Weighted clusters for the transverse-field Ising ferromagnet on the stacked square-hexagon-dodecagon lattice, J = (−1, −1, −1, −1), h = 3

Spins 1/2 with Pauli matrices X, Y, Z sit on the infinite stacked square-hexagon-dodecagon lattice (identical layers directly above each other). Its 3D cell has twelve sites (A1 to A12), and A10(−1,1,0) is A10 shifted by (−1,1,0) cells. Each cell's 30 bonds form four symmetry classes:
class 1, J₁ = −1: A1–A4, A2–A3, A5–A6, A7–A9, A8–A11, A10–A12 (in a layer, making dimers)
class 2, J₂ = −1: A1–A2, A3–A4, A5–A11, A6–A8, A7–A10, A9–A12 (in a layer, making dimers)
class 3, J₃ = −1: A1–A5, A2–A10(−1,1,0), A3–A8(0,1,0), A4–A9, A6–A7, A11–A12(−1,0,0) (in a layer, making dimers)
class 4, J₄ = −1: A1–A1(0,0,1), A2–A2(0,0,1), A3–A3(0,0,1), A4–A4(0,0,1), A5–A5(0,0,1), A6–A6(0,0,1), A7–A7(0,0,1), A8–A8(0,0,1), A9–A9(0,0,1), A10–A10(0,0,1), A11–A11(0,0,1), A12–A12(0,0,1) (between layers, making chains)
H = Σ J ZᵢZⱼ − h Σ Xᵢ counts each bond once, with h = 3. Bound the ground-state energy per site, e.

Bounds are rounded outwards (lower ones down, upper ones up), and a tiny safety margin can shift even round values. Unless stated otherwise, gaps and percentages come from the printed numbers.

Let z₁, z₂, z₃, z₄ be the means of ⟨ZZ⟩ over each class and x that of ⟨X⟩ over the sites. Then e = −0.5 z₁ − 0.5 z₂ − 0.5 z₃ − z₄ − 3x. A site's X term anticommutes with its half of its bonds, of norm 2.5. Their squares add, so e ≥ −√(3² + 2.5²) ≥ −3.9052.

Any state bounds e from above. These repeat a unit along the given cell vectors, perhaps with commuting or disjoint gates on top, so that interval arithmetic can evaluate them on the infinite lattice.
optimized unit | repeated by | e ≤
twelve unentangled spins | (1,0,0) (0,1,0) (0,0,1) | −3.4 + 10⁻⁶
twelve spins with 30 commuting gates exp(−iθSᶻSᶻ), one a bond, in local axes | (1,0,0) (0,1,0) (0,0,1) | −3.4204
two 12-site clusters | (1,0,0) (0,1,0) (0,0,2) | −3.4122
one 16-site and one 8-site cluster joined by six 4-site gates | (1,0,0) (0,1,1) (0,0,2) | −3.4192

For Anderson's cluster bound, spread one cell's total couplings, −6 for z₁, −6 for z₂, −6 for z₃, −12 for z₄ and −36 for x, over the matching terms in a cluster, to make an operator W. Averaged over its symmetry copies, ⟨W⟩ = 12e in the ground state, so e ≥ λ/12 for its lowest eigenvalue λ. The weights can be tuned, and other terms added with weights that cancel over equivalent places, since neither changes that average. These are five of 38 clusters tried with tuned weights, each the best trade-off of bound and simplicity in its size range, except IV, picked as a weaker contrast:
I, A1 with its five neighbours and two further sites: A1, A4, A5, A2, A1(0,0,1), A1(0,0,−1), A4(0,0,1), A4(0,0,−1)
II, a class-3 bond with its eight neighbours: A1, A5, A4, A6, A2, A11, A1(0,0,1), A1(0,0,−1), A5(0,0,1), A5(0,0,−1)
III, a class-3 bond with its eight neighbours and one further site: A1, A5, A4, A1(0,0,1), A1(0,0,−1), A6, A5(0,0,1), A5(0,0,−1), A2, A11, A8
IV, a hexagon with five of its 18 neighbours: A1, A4, A9, A7, A6, A5, A8, A5(0,0,1), A5(0,0,−1), A1(0,0,1), A1(0,0,−1)
V, a class-3 bond with its eight neighbours and two further sites: A1, A5, A4, A6, A2, A11, A3, A8, A1(0,0,1), A1(0,0,−1), A5(0,0,1), A5(0,0,−1)

The table has certified lower bounds on e, with the number of free weights in brackets. The gap is from a row's best bound to the best trial state's energy, relative to that energy's magnitude, 3.4204.
cluster | sites | bonds by class | equal weights | tuned weights | added pair terms | added three-site terms | gap | seconds
I | 8 | 3+1+1+4 | −3.6286 | −3.4745 (7) | −3.4678 (17) | −3.4676 (62) | 1.4% | 1
II | 10 | 2+2+3+4 | −3.6186 | −3.4559 (4) | −3.4536 (6) | −3.4533 (13) | 0.96% | 0.7
III | 11 | 3+3+3+4 | −3.6086 | −3.4513 (14) | −3.4451 (59) | not run | 0.72% | 9
IV | 11 | 3+1+5+4 | −3.6164 | −3.4886 (14) | −3.4773 (68) | not run | 1.7% | 10
V | 12 | 4+4+3+4 | −3.6153 | −3.4482 (7) | −3.4421 (16) | not run | 0.63% | 4
On V, tuned weights close 86% of the gap from −3.6153 and added pair terms 3.1%. The 10 sites of II beat the 11 of IV by 0.024.

Number the sites of V from 1 to 12. Each row's terms share its weight evenly.
for | terms | equal weight | mean in a ground state of that W | tuned weight
z₁ | 1–3, 2–4 | −3 | 0.456 | −5.5
z₁ | 5–7, 6–8 | −3 | 0.345 | −0.5
z₂ | 1–5, 2–6 | −3 | 0.456 | −5.4
z₂ | 3–7, 4–8 | −3 | 0.345 | −0.6
z₃ | 1–2 | −2 | 0.785 | −5.2
z₃ | 9–11, 10–12 | −4 | 0.640 | −0.8
z₄ | 1–9, 1–10, 2–11, 2–12 | −12 | 0.720 | −12
x | 1, 2 | −6 | 0.444 | −21.2
x | 3, 4 | −6 | 0.855 | −3.4
x | 5, 6 | −6 | 0.855 | −3.3
x | 7, 8 | −6 | 0.888 | −0.5
x | 9, 10, 11, 12 | −12 | 0.629 | −7.6
Equal weights let x be 0.444 on site 1 but 0.888 on the equivalent site 7. Tuning gives these two terms the weights −11 and −0.25, and both means become 0.681 in a mixture of the tuned W's lowest states. With these rounded weights, interval Cholesky factorization proves W ≥ −41.3783, so e ≥ −3.4482.

That optimum still tells apart operators that the lattice makes equivalent. Added terms equalize the sets (a), (b) and (c) in turn, each the best of up to four tried, using three of the nine further free weights.
set | added terms | mean just before its turn | weight
(a) | Y₁Y₂ | −0.097 | −1.2
(a) | Y₉Y₁₁, Y₁₀Y₁₂ | −0.060 | 1.2
(b) | Z₁Z₇, Z₂Z₈ | 0.514 | −3.3
(b) | Z₄Z₆, Z₃Z₅ | 0.553 | 3.3
(c) | Y₁Y₇, Y₂Y₈ | −0.020 | −1.3
(c) | Y₄Y₆, Y₃Y₅ | 0.001 | 1.3
The twelve earlier weights are now −5.8, −0.2, −5.8, −0.2, −7.5, 1.5, −12, −26.5, −1.2, −1.2, −2.1, −5. With this rounding, W ≥ −41.3160, so e ≥ −3.4430, a gain of 0.0052. With unrounded weights, the three steps bring 46%, 32% and 22% of the gain. The table's −3.4421 comes from a separate certificate, with all 16 free weights tuned to seven decimals.

The best lower bound is the table's entry for V with added pair terms, whose certificate isn't printed. So −3.4421 ≤ e ≤ −3.4204, which is 0.0204 to 0.0421 below the unentangled state's −3.4. Quantum Monte Carlo on 3072 sites at temperature 1/10 gives an uncertified −3.4202 ± 0.0010, which is 0.0002 above the upper bound, but within its error of it.
uncertified mean | optimum of cluster V | best trial state | difference × coefficient in e
z₁ | 0.5680 | 0.6149 | −0.0235
z₂ | 0.5680 | 0.6149 | −0.0235
z₃ | 0.5500 | 0.6149 | −0.0325
z₄ | 0.5705 | 0.6149 | −0.0444
x | 0.6762 | 0.6277 | 0.1455
The last column adds up to 0.0216, which differs from cluster V's gap of 0.0217 owing to rounding.

Retuning cluster III, without added terms, at other values of h gives these bounds, beside some of its uncertified means:
h | e ≥ | x
0 | −2.5001 | 0.00
1 | −2.6005 | 0.20
2 | −2.9073 | 0.42
4 | −4.2531 | 0.89
5 | −5.1756 | 0.95
7 | −7.1108 | 0.98
Used as a trial state at another h, the original ground state has energy e + (−x)(h − 3), which can't be below that row's bound. Since e ≤ −3.4204, h = 4 gives x ≤ (−4.2531 + 3.4204)/(−1) ≤ 0.833 and h = 2 gives x ≥ (−2.9073 + 3.4204)/1 ≥ 0.513.